Local energies for Rydberg atoms with blockade on a graph of nine sites and 15 bonds

The bonds ⟨ij⟩ are 1–2, 1–3, 1–4, 2–5, 2–6, 3–7, 3–8, 4–6, 4–8, 4–9, 5–8, 5–9, 6–7, 6–8, 7–9. Each atom is 0 or 1 (excited, at energy δ), and bonded atoms are never both excited. Each allowed flip has amplitude −g. Enclose the lowest eigenvalue E₀ for
  (a) g = 2; δ = −3
  (b) g = 2; δ = −1
  (c) g = 3 on sites 4, 6, 8 and 1 elsewhere; δ = 2

Bounds are rounded outwards (lower ones down, upper ones up). Percentages come from the rounded numbers as printed.

(a) No off-diagonal element is positive, so by Perron–Frobenius some ground state is nonnegative and has every symmetry. Up to the site permutations (1 2 5 9 7 3)(4 6 8) and (1 5)(3 9)(4 8), the amplitudes (with their weights) are ψ₁ on 000000000 (1), ψ₂ on 100000000 (6), ψ₃ on 000100000 (3), ψ₄ on 100010000 (6), ψ₅ on 100001000 (12), ψ₆ on 100000001 (3), ψ₇ on 100011000 (6), ψ₈ on 100010100 (2), ψ₉ on 100001001 (6). The weight w counts the configurations that share an amplitude. H is symmetric for the squared norm Σ wψ², and ⟨H⟩ = Σ wψ(Hψ)/Σ wψ². On the amplitudes, H acts as
  (Hψ)₁ = −12ψ₂ − 6ψ₃
  (Hψ)₂ = −2ψ₁ − 3ψ₂ − 4ψ₄ − 4ψ₅ − 2ψ₆
  (Hψ)₃ = −2ψ₁ − 3ψ₃ − 8ψ₅
  (Hψ)₄ = −4ψ₂ − 6ψ₄ − 2ψ₇ − 2ψ₈
  (Hψ)₅ = −2ψ₂ − 2ψ₃ − 6ψ₅ − 2ψ₇ − 2ψ₉
  (Hψ)₆ = −4ψ₂ − 6ψ₆ − 4ψ₉
  (Hψ)₇ = −2ψ₄ − 4ψ₅ − 9ψ₇
  (Hψ)₈ = −6ψ₄ − 9ψ₈
  (Hψ)₉ = −4ψ₅ − 2ψ₆ − 9ψ₉
The row sums are −18, −15, −13, −14, −14, −14, −15, −15, −15, so E₀ ≥ −18 (Gershgorin).

For any positive ψ, the lowest level is a weighted average of the entry-by-entry ratios Hψ/ψ, as the overlap of ψ with that nonnegative ground state shows. So the least ratio is a lower bound (Barta), while ⟨H⟩ is an upper bound. ψ = (6, 5, 4, 4, 4, 4, 4, 4, 4) gives Hψ = (−84, −67, −56, −60, −58, −60, −60, −60, −60), with ratios −14, −13.4, −14, −15, −14.5, −15, −15, −15, −15. The least gives E₀ ≥ −15, and ⟨H⟩ = (−504 − 2010 − 672 − 1440 − 2784 − 720 − 1440 − 480 − 1440)/(36 + 150 + 48 + 96 + 192 + 48 + 96 + 32 + 96) = −5745/397 ≤ −14.4710.

ψ = (20, 17, 14, 16, 15, 16, 17, 17, 17) gives Hψ = (−288, −247, −202, −232, −220, −232, −245, −249, −245), with ratios of about −14.4, −14.53, −14.43, −14.5, −14.67, −14.5, −14.41, −14.65, −14.41. The least gives E₀ ≥ −44/3 ≥ −14.6667, and ⟨H⟩ = (−5760 − 25194 − 8484 − 22272 − 39600 − 11136 − 24990 − 8466 − 24990)/(400 + 1734 + 588 + 1536 + 2700 + 768 + 1734 + 578 + 1734) = −4747/327 ≤ −14.5168.

Hence −14.6667 ≤ E₀ ≤ −14.5168, a gap of 2.7% of the trial energy's depth below the best unsymmetrized configuration (at −9). Numerically (uncertified) E₀ ≈ −14.5178, so the lower bound has over 99% of the slack.

(b) Now
  (Hψ)₁ = −12ψ₂ − 6ψ₃
  (Hψ)₂ = −2ψ₁ − ψ₂ − 4ψ₄ − 4ψ₅ − 2ψ₆
  (Hψ)₃ = −2ψ₁ − ψ₃ − 8ψ₅
  (Hψ)₄ = −4ψ₂ − 2ψ₄ − 2ψ₇ − 2ψ₈
  (Hψ)₅ = −2ψ₂ − 2ψ₃ − 2ψ₅ − 2ψ₇ − 2ψ₉
  (Hψ)₆ = −4ψ₂ − 2ψ₆ − 4ψ₉
  (Hψ)₇ = −2ψ₄ − 4ψ₅ − 3ψ₇
  (Hψ)₈ = −6ψ₄ − 3ψ₈
  (Hψ)₉ = −4ψ₅ − 2ψ₆ − 3ψ₉
The row sums are −18, −13, −11, −10, −10, −10, −9, −9, −9, so E₀ ≥ −18.

ψ = (5, 3, 3, 2, 2, 2, 2, 2, 2) gives Hψ = (−54, −33, −29, −24, −24, −24, −18, −18, −18), with ratios of about −10.8, −11, −9.67, −12, −12, −12, −9, −9, −9. The least gives E₀ ≥ −12, and ⟨H⟩ = (−270 − 594 − 261 − 288 − 576 − 144 − 216 − 72 − 216)/(25 + 54 + 27 + 24 + 48 + 12 + 24 + 8 + 24) = −879/82 ≤ −10.7195.

ψ = (10, 6, 6, 4, 4, 4, 3, 3, 3) gives Hψ = (−108, −66, −58, −44, −44, −44, −33, −33, −33), with ratios of about −10.8, −11, −9.67, −11, −11, −11, −11, −11, −11. The least gives E₀ ≥ −11, and ⟨H⟩ = (−1080 − 2376 − 1044 − 1056 − 2112 − 528 − 594 − 198 − 594)/(100 + 216 + 108 + 96 + 192 + 48 + 54 + 18 + 54) = −4791/443 ≤ −10.8148.

Hence −11 ≤ E₀ ≤ −10.8148, a gap of 2.4% of the trial energy's depth below the best unsymmetrized configuration (at −3). Numerically E₀ ≈ −10.8371, so the lower bound has 88% of the slack.

(c) Now
  (Hψ)₁ = −6ψ₂ − 9ψ₃
  (Hψ)₂ = −ψ₁ + 2ψ₂ − 2ψ₄ − 6ψ₅ − ψ₆
  (Hψ)₃ = −3ψ₁ + 2ψ₃ − 4ψ₅
  (Hψ)₄ = −2ψ₂ + 4ψ₄ − 3ψ₇ − ψ₈
  (Hψ)₅ = −3ψ₂ − ψ₃ + 4ψ₅ − ψ₇ − ψ₉
  (Hψ)₆ = −2ψ₂ + 4ψ₆ − 6ψ₉
  (Hψ)₇ = −3ψ₄ − 2ψ₅ + 6ψ₇
  (Hψ)₈ = −3ψ₄ + 6ψ₈
  (Hψ)₉ = −2ψ₅ − 3ψ₆ + 6ψ₉
The row sums are −15, −8, −5, −2, −2, −4, 1, 3, 1, so E₀ ≥ −15.

ψ = (6, 2, 3, 1, 1, 1, 1, 1, 1) gives Hψ = (−39, −11, −16, −4, −7, −6, 1, 3, 1), with ratios of about −6.5, −5.5, −5.33, −4, −7, −6, 1, 3, 1. The least gives E₀ ≥ −7, and ⟨H⟩ = (−234 − 132 − 144 − 24 − 84 − 18 + 6 + 6 + 6)/(36 + 24 + 27 + 6 + 12 + 3 + 6 + 2 + 6) = −309/61 ≤ −5.0655.

ψ = (13, 4, 6, 2, 2, 2, 1, 1, 1) gives Hψ = (−78, −23, −35, −4, −12, −6, −4, 0, −4), with ratios of about −6, −5.75, −5.83, −2, −6, −3, −4, 0, −4. The least gives E₀ ≥ −6, and ⟨H⟩ = (−1014 − 552 − 630 − 48 − 288 − 36 − 24 − 24)/(169 + 96 + 108 + 24 + 48 + 12 + 6 + 2 + 6) = −872/157 ≤ −5.5541.

Hence −6 ≤ E₀ ≤ −5.5541, a gap of 8.0% of the trial energy's depth below the best unsymmetrized configuration (at 0). Numerically E₀ ≈ −5.7259, so the lower bound has 61% of the slack.